# Aronszajn's intermediate Hamiltonians, which keep a few squares of a positive perturbation: one C–S σ bond and two lone pairs of thiirene

Thiirene (C₂H₂S, SMILES C1=CS1, with its heavy atoms numbered from the left). Bond lengths in Å: C1–S 1.84. We keep 6 electrons in 4 localized RHF/6-31G orbitals, and freeze the other 24. Filled in the mean field: 1 = s(S), 2 = σ(C1–S), 3 = p(S). Empty: 4 = σ*(C1–S). The exchange integrals (pq|pq) listed below are rounded up, to keep the repulsion positive.

H = Σ h_pq E_pq + ½ Σ (pq|rs) (E_pq E_rs − δ_qr E_ps), where E_pq = a†_p↑ a_q↑ + a†_p↓ a_q↓. It is defined by these rounded integrals, in units of 5 millihartree, with h_pq = h_qp and (pq|rs) = (qp|rs) = (rs|pq). Any others are zero.
h11 = −569, h22 = −513, h33 = −481, h44 = −390, h12 = −41, h14 = 15, h24 = 54
(11|11) = 110, (11|22) = 75, (11|33) = 94, (11|44) = 74, (22|22) = 103, (22|33) = 74, (22|44) = 96, (33|33) = 95, (33|44) = 71, (44|44) = 98
(12|12) = 8, (13|13) = 20, (14|14) = 10, (23|23) = 4, (24|24) = 26, (34|34) = 4
(11|14) = 5, (11|24) = −20, (22|12) = 8, (22|14) = −11, (22|24) = 6, (33|12) = 3, (33|14) = −2, (33|24) = −15, (44|12) = 4, (44|14) = −8, (44|24) = 11
(12|14) = −8, (12|24) = −2, (13|23) = 3, (13|34) = −3, (14|24) = −3, (23|34) = −3

Proved bounds are rounded outwards, and the gaps between them come from the printed numbers. Means, estimates and other approximate numbers below are rounded one at a time, so a list of them can miss its exact total in the last digit, and one that shows as zero may just be small.

Let E be the lowest energy of 6 electrons in a singlet. The plan is to write H = B + V, where B's spectrum is known and V is positive, and then to keep just enough of V. We use the whole space to decide what to keep. But the proof needs V's action on only a few states, so it also works when there are infinitely many, provided that B has only finitely many levels, and no continuum, below E. Write n1 = E_11, T12 = E_12 + E_21 and so on.

## A trial state

H is small enough to diagonalize numerically, so we use the ground state and its energy to choose a short trial state, allowing up to nine configurations and 30 determinants in all. For an upper bound, mix these configurations, where |↑↓22⟩ means a†_1↑ a†_2↓ a†_3↑ a†_3↓ a†_4↑ a†_4↓ acting on the vacuum, and so on:
φ1 = |2220⟩
φ2 = |2022⟩
φ3 = |↑↓22⟩ − |↓↑22⟩
φ4 = |0222⟩
The determinant |2220⟩ has the energy −2·569 − 2·513 − 2·481 + 110 + 103 + 95 + 4·75 + 4·94 + 4·74 − 2·8 − 2·20 − 2·4 = −1910. By the Slater–Condon rules, the lower triangle of ⟨φi|H + 1910|φj⟩ is
φ1: 0
φ2: 26, 221
φ3: 6, −54, 508
φ4: 10, 8, −38, 334
Take ψ = 100 φ1 − 12 φ2 − 3 φ3 − 3 φ4. Then ⟨ψ|H + 1910|ψ⟩ = −36594 and ⟨ψ|ψ⟩ = 10171, so E ≤ −1910 − 36594/10171 ≤ −1913.59.

## Choosing the solvable part

Taking V to be the whole repulsion would leave a lowest energy of about −3167, which is far too low. So put only the repulsion of the density's fluctuation into V. That is ½ Σ (pq|rs) δE_pq δE_rs, with each δE measured from its mean in φ1, and an exact Cholesky factorization shows that it is a sum of squares. What it leaves of H is
−1588 − 85 n1 − 79.5 n2 − 16.5 n3 + 23 n4 − 23 T12 + 3 T14 − 7 T24
Squaring a_p ± a_q and its adjoint bounds each ±T_pq by n_p + n_q, by 4 − n_p − n_q, and so by 2. Use the first if φ1 has fewer than two electrons in p and q, the second if it has more, and otherwise 2. Putting those squares into V too leaves
B = −1700 − 62 n1 − 56.5 n2 − 16.5 n3 + 23 n4

From here on, measure energies from −1910, so that the upper bound from ψ is −3.59. With the occupations written in a row, the lowest of B's 10 singlet levels are
−60 for 2220, −20.5 for 2211, 19 for 2202, 19.5 for 2121, 25 for 1221
Each square that we keep will have rank one, so adding it to B can lift only one level past a given energy. So a tight bound needs a square for each level of B below E. If no level lies between E and the energy of ψ, that is two squares.

## Keeping one square

Since V = H − B is positive, the Cauchy–Schwarz inequality gives V ≥ V|ψ⟩⟨ψ|V/⟨ψ|V|ψ⟩. More generally, for several states u,
V ≥ Σ V|u_j⟩ (S⁻¹)_jk ⟨u_k|V, with S_jk = ⟨u_j|V|u_k⟩,
because the difference is (1 − R)† V (1 − R), for R = Σ |u_j⟩ (S⁻¹)_jk ⟨u_k|V. Call B plus the right-hand side H′. It acts on each u just as H does, so it is best to start with a good trial state.
For the normalized ψ, V has a mean of about 53.7, and Vψ has a length of about 57.6, with 94% of its weight on 2220 and 4.8% on 2022, leaving out any smaller parts.

The lowest levels of H′ are now about −20.50, −4.03 and 19.48. In its lowest state, the part of V that has been left out has a mean of about 83.50.

## The second square

Let w be the lowest state of H′, normalized, and V′ the part of V that is left out. Adding a state χ to the u raises the energy of w by ⟨χ|V′|w⟩²/⟨χ|V′|χ⟩, but the lowest level can't rise past the present second one. For each new square, we evaluate that formula for every configuration of up to six determinants that the u don't already span. The leading candidates are those in the top three, either by that formula or by their weight in w. Here are the leading candidates out of 10 configurations, with computed values.

|2220⟩: weight 0.000 in w, raises its energy by 0.00, new lowest level −20.50
|22↑↓⟩ − |22↓↑⟩: weight 1.000 in w, raises its energy by 83.50, new lowest level −4.03
|2202⟩: weight 0.000 in w, raises its energy by 0.00, new lowest level −20.50
|2↑↓2⟩ − |2↓↑2⟩: weight 0.000 in w, raises its energy by 7.83, new lowest level −17.46
|↑2↓2⟩ − |↓2↑2⟩: weight 0.000 in w, raises its energy by 0.08, new lowest level −20.48

Take χ1 = |22↑↓⟩ − |22↓↑⟩. For the normalized χ1, V has a mean of about 83.5, and Vχ1 has a length of about 88.8, with 88% of its weight on 2211 and 11% on 2112, leaving out any smaller parts.

The lowest levels of H′ are now about −4.03, 19.48 and 19.59. In its lowest state, the part of V that has been left out has a mean of about 2.73.

## The third square

|2220⟩: weight 0.966 in w, raises its energy by 0.01, new lowest level −4.03
|2202⟩: weight 0.017 in w, raises its energy by 2.63, new lowest level −3.68
|2022⟩: weight 0.015 in w, raises its energy by 0.02, new lowest level −4.03
|↑22↓⟩ − |↓22↑⟩: weight 0.000 in w, raises its energy by 0.10, new lowest level −4.02
|↑↓22⟩ − |↓↑22⟩: weight 0.001 in w, raises its energy by 0.07, new lowest level −4.01

Take χ2 = |2202⟩. For the normalized χ2, V has a mean of about 150.0, and Vχ2 has a length of about 151.6, with 98% of its weight on 2202 and 1.7% on 0222, leaving out any smaller parts.

The lowest levels of H′ are now about −3.68, 19.50 and 25.01. In its lowest state, the part of V that has been left out has a mean of about 0.08.
The lowest level is now within about 12% of the upper bound, which is our rule for stopping.

## Proving the bound

Completing squares in two different orders shows that the number of levels of H′ below L is the number of levels of B below L, less the number of negative eigenvalues of the Weinstein–Aronszajn matrix
W_jk = S_jk + ⟨u_j|V (B − L)⁻¹ V|u_k⟩.
Take L = −3.68, which has two levels of B below it. With the states as written, and not normalized, the lower triangle of W is about
ψ: 3697.5
χ1: 0, −632.86
χ2: 2069.4, 0, 1147.0
Gaussian elimination in exact arithmetic, on the unrounded matrix, gives pivots of about 3697, −633 and −11, of which two are negative. So H′ has no level below L, and E ≥ −1910 − 3.68 = −1913.68.

## Result

So −1913.68 ≤ E ≤ −1913.59 is proved for this Hamiltonian. The window is 0.09 wide (about 0.45 millihartree), against the 3.59 by which the upper bound lies below the mean-field determinant. Diagonalizing in floating point gives E ≈ −1913.66, which isn't part of the proof.

# The same method for two C–H σ bonds of morpholine with its C4–H12 bond stretched to 2.40 Å

Morpholine (C₄H₉NO, SMILES C1COCCN1, with its heavy atoms numbered from the left), with its C4–H12 bond stretched from 1.10 to 2.40 Å. Bond lengths in Å: C4–H11 1.09. We keep 4 electrons in 4 localized RHF/6-31G orbitals, and freeze the other 44. Filled in the mean field: 1 = σ(C4–H11), 2 = σ(C4–H12). Empty: 3 = σ*(C4–H12), 4 = σ*(C4–H11). The exchange integrals (pq|pq) listed below are rounded up, to keep the repulsion positive.

H = Σ h_pq E_pq + ½ Σ (pq|rs) (E_pq E_rs − δ_qr E_ps), where E_pq = a†_p↑ a_q↑ + a†_p↓ a_q↓. It is defined by these rounded integrals, in units of 10 millihartree, with h_pq = h_qp and (pq|rs) = (qp|rs) = (rs|pq). Any others are zero.
h11 = −202, h22 = −133, h33 = −130, h44 = −110, h12 = −2, h13 = −3, h14 = −11, h23 = −20, h24 = −3, h34 = −5
(11|11) = 70, (11|22) = 29, (11|33) = 39, (11|44) = 64, (22|22) = 42, (22|33) = 41, (22|44) = 28, (33|33) = 46, (33|44) = 38, (44|44) = 64
(12|12) = 2, (13|13) = 3, (14|14) = 16, (23|23) = 16, (24|24) = 2, (34|34) = 3
(11|12) = −1, (11|13) = −1, (11|14) = 1, (11|23) = 13, (11|24) = 3, (22|12) = 2, (22|13) = 2, (22|14) = 5, (22|23) = −4, (22|34) = 1, (33|12) = 1, (33|13) = 1, (33|14) = 9, (33|23) = 4, (44|12) = −1, (44|13) = −1, (44|14) = −1, (44|23) = 12, (44|24) = 2
(12|13) = 2, (12|14) = 1, (12|24) = 1, (12|34) = 1, (13|14) = 1, (13|24) = 1, (13|34) = 2, (14|23) = 4, (14|24) = −1, (14|34) = −1, (23|24) = 1, (23|34) = −1, (24|34) = 1

Let E be the lowest energy of 4 electrons in a singlet.

## A trial state

H is small enough to diagonalize numerically, so we use the ground state and its energy to choose a short trial state, allowing up to nine configurations and 30 determinants in all. For an upper bound, mix these configurations, where |2↑↓0⟩ means a†_1↑ a†_1↓ a†_2↑ a†_3↓ acting on the vacuum, and so on:
φ1 = |2200⟩
φ2 = |2020⟩
φ3 = |0202⟩
φ4 = |2↑↓0⟩ − |2↓↑0⟩
φ5 = |↑↑↓↓⟩ − 2|↑↓↑↓⟩ + |↑↓↓↑⟩ + |↓↑↑↓⟩ − 2|↓↑↓↑⟩ + |↓↓↑↑⟩
φ6 = |0022⟩
φ7 = |20↑↓⟩ − |20↓↑⟩
φ8 = |2↑0↓⟩ − |2↓0↑⟩
φ9 = |↑02↓⟩ − |↓02↑⟩
The determinant |2200⟩ has the energy −2·202 − 2·133 + 70 + 42 + 4·29 − 2·2 = −446. By the Slater–Condon rules, the lower triangle of ⟨φi|H + 446|φj⟩ is
φ1: 0
φ2: 16, 48
φ3: 16, 0, 174
φ4: 0, 16, 0, 74
φ5: 24, 18, 18, 18, 1482
φ6: 0, 16, 16, 0, 24, 222
φ7: 2, −12, 0, 2, 12, −2, 200
φ8: 4, −2, −2, −8, −6, 0, 34, 134
φ9: 0, 12, 0, 14, 48, 8, 4, 0, 296
Take ψ = 200 φ1 − 64 φ2 − 18 φ3 + 11 φ4 − 2 φ5 + 6 φ6 − 5 φ7 − 5 φ8 + 2 φ9. Then ⟨ψ|H + 446|ψ⟩ = −313792 and ⟨ψ|ψ⟩ = 44854, so E ≤ −446 − 313792/44854 ≤ −452.99.

## Choosing the solvable part

Taking V to be the whole repulsion would leave a lowest energy of about −711, which is far too low. So put only the repulsion of the density's fluctuation into V. That is ½ Σ (pq|rs) δE_pq δE_rs, with each δE measured from its mean in φ1, and an exact Cholesky factorization shows that it is a sum of squares. What it leaves of H is
−340 − 49.5 n1 − 22 n2 − 4 n3 + 31.5 n4 − 0.5 T13 − 0.5 T14 − 3.5 T23 + 2 T24 − 4 T34
Squaring a_p ± a_q and its adjoint bounds each ±T_pq by n_p + n_q, by 4 − n_p − n_q, and so by 2. Use the first if φ1 has fewer than two electrons in p and q, the second if it has more, and otherwise 2. Putting those squares into V too leaves
B = −353 − 49.5 n1 − 22 n2 − 8 n3 + 27.5 n4

From here on, measure energies from −446, so that the upper bound from ψ is −6.99. With the occupations written in a row, the lowest of B's 20 singlet levels are
−50 for 2200, −36 for 2110, −22 for 2020, −8.5 for 1210, −0.5 for 2101, 5.5 for 1120, 13.5 for 2011
Each square that we keep will have rank one, so adding it to B can lift only one level past a given energy. So a tight bound needs a square for each level of B below E. If no level lies between E and the energy of ψ, that is four squares.

## Keeping one square

For the normalized ψ, V has a mean of about 38.9, and Vψ has a length of about 42.4, with 92% of its weight on 2200 and 5.0% on 0202, leaving out any smaller parts.

The lowest levels of H′ are now about −36.05, −22.94 and −8.53. In its lowest state, the part of V that has been left out has a mean of about 72.67.

## The second square

Here are the leading candidates out of 20 configurations, with computed values.

|2200⟩: weight 0.006 in w, raises its energy by 1.07, new lowest level −35.88
|2↑↓0⟩ − |2↓↑0⟩: weight 0.994 in w, raises its energy by 72.60, new lowest level −23.40
|2020⟩: weight 0.000 in w, raises its energy by 1.26, new lowest level −35.87
|0↑↓2⟩ − |0↓↑2⟩: weight 0.000 in w, raises its energy by 2.76, new lowest level −34.37

Take χ1 = |2↑↓0⟩ − |2↓↑0⟩. For the normalized χ1, V has a mean of about 73.0, and Vχ1 has a length of about 76.5, with 91% of its weight on 2110, 4.4% on 0112 and 2.2% on 2020, leaving out any smaller parts.

The lowest levels of H′ are now about −23.40, −8.53 and −7.21. In its lowest state, the part of V that has been left out has a mean of about 71.97.

## The third square

|2200⟩: weight 0.095 in w, raises its energy by 64.13, new lowest level −8.53
|2020⟩: weight 0.873 in w, raises its energy by 71.93, new lowest level −8.53
|0202⟩: weight 0.000 in w, raises its energy by 0.06, new lowest level −23.37
|0022⟩: weight 0.000 in w, raises its energy by 2.82, new lowest level −21.68

Take χ2 = |2020⟩. For the normalized χ2, V has a mean of about 70.0, and Vχ2 has a length of about 75.9, with 85% of its weight on 2020, 4.4% on 2200, 4.4% on 0022 and 2.2% on 2110, leaving out any smaller parts.

The lowest levels of H′ are now about −8.53, −7.21 and −0.71. In its lowest state, the part of V that has been left out has a mean of about 61.40.

## The fourth square

|2200⟩: weight 0.018 in w, raises its energy by 0.05, new lowest level −8.51
|↑2↓0⟩ − |↓2↑0⟩: weight 0.980 in w, raises its energy by 61.39, new lowest level −7.23
|↑↓20⟩ − |↓↑20⟩: weight 0.000 in w, raises its energy by 1.95, new lowest level −8.18
|02↑↓⟩ − |02↓↑⟩: weight 0.000 in w, raises its energy by 1.11, new lowest level −7.98
|0202⟩: weight 0.000 in w, raises its energy by 0.03, new lowest level −8.51

Take χ3 = |↑2↓0⟩ − |↓2↑0⟩. For the normalized χ3, V has a mean of about 62.5, and Vχ3 has a length of about 64.4, with 94% of its weight on 1210, 2.9% on 1120 and 2.0% on 0211, leaving out any smaller parts.

The lowest levels of H′ are now about −7.23, −0.71 and 4.92. In its lowest state, the part of V that has been left out has a mean of about 0.43.
The lowest level is now within about 12% of the upper bound, which is our rule for stopping.

## Proving the bound

Take L = −7.23, which has four levels of B below it. With the states as written, and not normalized, the lower triangle of W is about
ψ: −1212
χ1: 125, −227
χ2: 59.8, −98.1, −264
χ3: −2577, −1.70, −1.82, −6004
Gaussian elimination in exact arithmetic, on the unrounded matrix, gives pivots of about −1212, −214, −222 and −190, of which four are negative. So H′ has no level below L, and E ≥ −446 − 7.23 = −453.23.

## Result

So −453.23 ≤ E ≤ −452.99 is proved for this Hamiltonian. The window is 0.24 wide (about 2.4 millihartree), against the 6.99 by which the upper bound lies below the mean-field determinant. Diagonalizing in floating point gives E ≈ −453.09, which isn't part of the proof.

# The same method for the π electrons of ethenethiol with its C1–C2 bond stretched to 1.50 Å

Ethenethiol (C₂H₄S, SMILES C=CS, with its heavy atoms numbered from the left), with its C1–C2 bond stretched from 1.32 to 1.50 Å. We keep 4 electrons in 5 localized RHF/6-31G* orbitals, and freeze the other 28. Filled in the mean field: 1 = p(S), 2 = π(C1–C2). Empty: 3 = π*(C1–C2), 4 = outer sd(S), 5 = outer p(S). Outer orbitals lie beyond the valence shells. The exchange integrals (pq|pq) listed below are rounded up, to keep the repulsion positive.

H = Σ h_pq E_pq + ½ Σ (pq|rs) (E_pq E_rs − δ_qr E_ps), where E_pq = a†_p↑ a_q↑ + a†_p↓ a_q↓. It is defined by these rounded integrals, in millihartree, with h_pq = h_qp and (pq|rs) = (qp|rs) = (rs|pq). Any others are zero.
h11 = −1279, h22 = −1224, h33 = −1008, h44 = −511, h55 = −534, h12 = −78, h13 = 13, h15 = 130, h23 = 82, h25 = 19, h35 = −9
(11|11) = 453, (11|22) = 222, (11|33) = 242, (11|44) = 451, (11|55) = 367, (22|22) = 432, (22|33) = 438, (22|44) = 224, (22|55) = 213, (33|33) = 469, (33|44) = 243, (33|55) = 228, (44|44) = 471, (44|55) = 366, (55|55) = 327
(12|12) = 8, (13|13) = 21, (14|14) = 86, (15|15) = 62, (23|23) = 137, (24|24) = 3, (25|25) = 5, (34|34) = 6, (35|35) = 8, (45|45) = 21
(11|12) = 11, (11|13) = 46, (11|15) = −89, (11|23) = −43, (11|25) = −5, (11|35) = −16, (22|12) = 1, (22|13) = −43, (22|15) = −21, (22|23) = 3, (22|25) = −12, (22|35) = 7, (33|12) = 4, (33|13) = −44, (33|15) = −28, (33|23) = −13, (33|25) = −20, (33|35) = 11, (44|12) = 12, (44|13) = 46, (44|15) = −91, (44|23) = −46, (44|25) = −5, (44|35) = −16, (55|12) = 11, (55|13) = 29, (55|15) = −59, (55|23) = −40, (55|25) = −4, (55|35) = −10
(12|13) = −1, (12|15) = −4, (12|23) = −27, (12|25) = −1, (12|35) = 3, (13|15) = −14, (13|23) = −5, (13|25) = 2, (13|35) = −6, (14|24) = 3, (14|34) = 15, (14|45) = −5, (15|23) = 13, (15|25) = 3, (15|35) = 10, (23|25) = 6, (23|35) = −17, (24|34) = −2, (24|45) = 2, (25|35) = −3, (34|45) = −3

Let E be the lowest energy of 4 electrons in a singlet.

## A trial state

H is small enough to diagonalize numerically, so we use the ground state and its energy to choose a short trial state, allowing up to nine configurations and 30 determinants in all. For an upper bound, mix these configurations, where |↑↓200⟩ means a†_1↑ a†_2↓ a†_3↑ a†_3↓ acting on the vacuum, and so on:
φ1 = |22000⟩
φ2 = |20200⟩
φ3 = |02020⟩
φ4 = |02002⟩
φ5 = |↑↓200⟩ − |↓↑200⟩
φ6 = |02200⟩
φ7 = |00220⟩
φ8 = |02↑0↓⟩ − |02↓0↑⟩
φ9 = |↑↑↓0↓⟩ − 2|↑↓↑0↓⟩ + |↑↓↓0↑⟩ + |↓↑↑0↓⟩ − 2|↓↑↓0↑⟩ + |↓↓↑0↑⟩
The determinant |22000⟩ has the energy −2·1279 − 2·1224 + 453 + 432 + 4·222 − 2·8 = −3249. By the Slater–Condon rules, the lower triangle of ⟨φi|H + 3249|φj⟩ is
φ1: 0
φ2: 137, 523
φ3: 86, 0, 1572
φ4: 62, 0, 21, 1334
φ5: 10, −108, 0, 0, 1262
φ6: 21, 8, 6, 8, −128, 1164
φ7: 0, 86, 137, 0, 6, 3, 2111
φ8: −28, 0, −6, −22, −14, 20, 0, 2174
φ9: 78, 60, 0, 60, 78, −18, 0, 342, 11946
Take ψ = 200 φ1 − 50 φ2 − 11 φ3 − 9 φ4 − 6 φ5 − 4 φ6 + 3 φ7 + 3 φ8 − φ9. Then ⟨ψ|H + 3249|ψ⟩ = −1833851 and ⟨ψ|ψ⟩ = 42829, so E ≤ −3249 − 1833851/42829 ≤ −3291.8.

## Choosing the solvable part

Taking V to be the whole repulsion would leave a lowest energy of about −5106, which is far too low. So put only the repulsion of the density's fluctuation into V. That is ½ Σ (pq|rs) δE_pq δE_rs, with each δE measured from its mean in φ1, and an exact Cholesky factorization shows that it is a sum of squares. What it leaves of H is
−2658 − 244 n1 − 208.5 n2 + 31.5 n3 + 545.5 n4 + 414.5 n5 − 60.5 T12 + 19 T13 − 10 T15 + 10 T23 + 2.5 T25 − 22 T35
Squaring a_p ± a_q and its adjoint bounds each ±T_pq by n_p + n_q, by 4 − n_p − n_q, and so by 2. Use the first if φ1 has fewer than two electrons in p and q, the second if it has more, and otherwise 2. Putting those squares into V too leaves
B = −2983 − 183.5 n1 − 148 n2 + 9.5 n3 + 545.5 n4 + 392.5 n5

From here on, measure energies from −3249, so that the upper bound from ψ is −42.8. With the occupations written in a row, the lowest of B's 50 singlet levels are
−397 for 22000, −239.5 for 21100, −204 for 12100, −82 for 20200, −46.5 for 11200, −11 for 02200, 143.5 for 21001, 179 for 12001
Each square that we keep will have rank one, so adding it to B can lift only one level past a given energy. So a tight bound needs a square for each level of B below E. If no level lies between E and the energy of ψ, that is five squares.

## Keeping one square

For the normalized ψ, V has a mean of about 328, and Vψ has a length of about 350, with 95% of its weight on 22000 and 2.6% on 02020, leaving out any smaller parts.

The lowest levels of H′ are now about −239.6, −204.1 and −84.4. In its lowest state, the part of V that has been left out has a mean of about 624.9.

## The second square

Here are the leading candidates out of 50 configurations, with computed values.

|22000⟩: weight 0.001 in w, raises its energy by 1.8, new lowest level −239.2
|2↑↓00⟩ − |2↓↑00⟩: weight 0.999 in w, raises its energy by 624.8, new lowest level −204.4
|↑2↓00⟩ − |↓2↑00⟩: weight 0.000 in w, raises its energy by 4.3, new lowest level −239.4
|0↑↓20⟩ − |0↓↑20⟩: weight 0.000 in w, raises its energy by 9.9, new lowest level −233.1
|0↑↓02⟩ − |0↓↑02⟩: weight 0.000 in w, raises its energy by 4.8, new lowest level −236.8

Take χ1 = |2↑↓00⟩ − |2↓↑00⟩. For the normalized χ1, V has a mean of about 626, and Vχ1 has a length of about 639, with 96% of its weight on 21100 and 1.8% on 01120, leaving out any smaller parts.

The lowest levels of H′ are now about −204.4, −84.5 and −47.1. In its lowest state, the part of V that has been left out has a mean of about 578.7.

## The third square

|22000⟩: weight 0.002 in w, raises its energy by 1.7, new lowest level −204.1
|↑2↓00⟩ − |↓2↑00⟩: weight 0.991 in w, raises its energy by 578.6, new lowest level −85.2
|02200⟩: weight 0.000 in w, raises its energy by 13.4, new lowest level −202.5
|02↑0↓⟩ − |02↓0↑⟩: weight 0.000 in w, raises its energy by 4.1, new lowest level −202.6
|02020⟩: weight 0.000 in w, raises its energy by 1.0, new lowest level −203.7

Take χ2 = |↑2↓00⟩ − |↓2↑00⟩. For the normalized χ2, V has a mean of about 588, and Vχ2 has a length of about 610, with 93% of its weight on 12100 and 4.4% on 02200, leaving out any smaller parts.

The lowest levels of H′ are now about −85.2, −48.2 and −44.4. In its lowest state, the part of V that has been left out has a mean of about 629.9.

## The fourth square

|22000⟩: weight 0.054 in w, raises its energy by 555.2, new lowest level −48.5
|20200⟩: weight 0.934 in w, raises its energy by 629.0, new lowest level −48.5
|02200⟩: weight 0.001 in w, raises its energy by 0.1, new lowest level −85.2
|00220⟩: weight 0.000 in w, raises its energy by 10.4, new lowest level −78.4

Take χ3 = |20200⟩. For the normalized χ3, V has a mean of about 605, and Vχ3 has a length of about 638, with 90% of its weight on 20200, 4.6% on 22000 and 1.8% on 00220, leaving out any smaller parts.

The lowest levels of H′ are now about −48.5, −44.6 and −23.5. In its lowest state, the part of V that has been left out has a mean of about 578.6.

## The fifth square

|22000⟩: weight 0.131 in w, raises its energy by 154.6, new lowest level −44.7
|↑↓200⟩ − |↓↑200⟩: weight 0.849 in w, raises its energy by 566.8, new lowest level −45.0
|02200⟩: weight 0.009 in w, raises its energy by 0.6, new lowest level −48.5
|0↑20↓⟩ − |0↓20↑⟩: weight 0.000 in w, raises its energy by 3.4, new lowest level −47.3

Take χ4 = |↑↓200⟩ − |↓↑200⟩, which raises the energy of w the most, since we choose by that while the second level is below the upper bound. For the normalized χ4, V has a mean of about 678, and Vχ4 has a length of about 693, with 96% of its weight on 11200 and 1.7% on 02200, leaving out any smaller parts.

The lowest levels of H′ are now about −45.0, −24.5 and 142.7. In its lowest state, the part of V that has been left out has a mean of about 33.9.
The lowest level is now within about 12% of the upper bound, which is our rule for stopping.

## Proving the bound

Take L = −45.1, which has five levels of B below it. With the states as written, and not normalized, the lower triangle of W is about
ψ: −94313
χ1: −12011, −3768
χ2: 1288, −1737, −3678
χ3: −8916, −1424, −3457, −13528
χ4: 147222, 25198, 31011, 53900, −654203
Gaussian elimination in exact arithmetic, on the unrounded matrix, gives pivots of about −94313, −2238, −2046, −7215 and −30417, of which five are negative. So H′ has no level below L, and E ≥ −3249 − 45.1 = −3294.1.

## Result

So −3294.1 ≤ E ≤ −3291.8 is proved for this Hamiltonian. The window is 2.3 millihartree wide, against the 42.8 by which the upper bound lies below the mean-field determinant. Diagonalizing in floating point gives E ≈ −3292.7, which isn't part of the proof.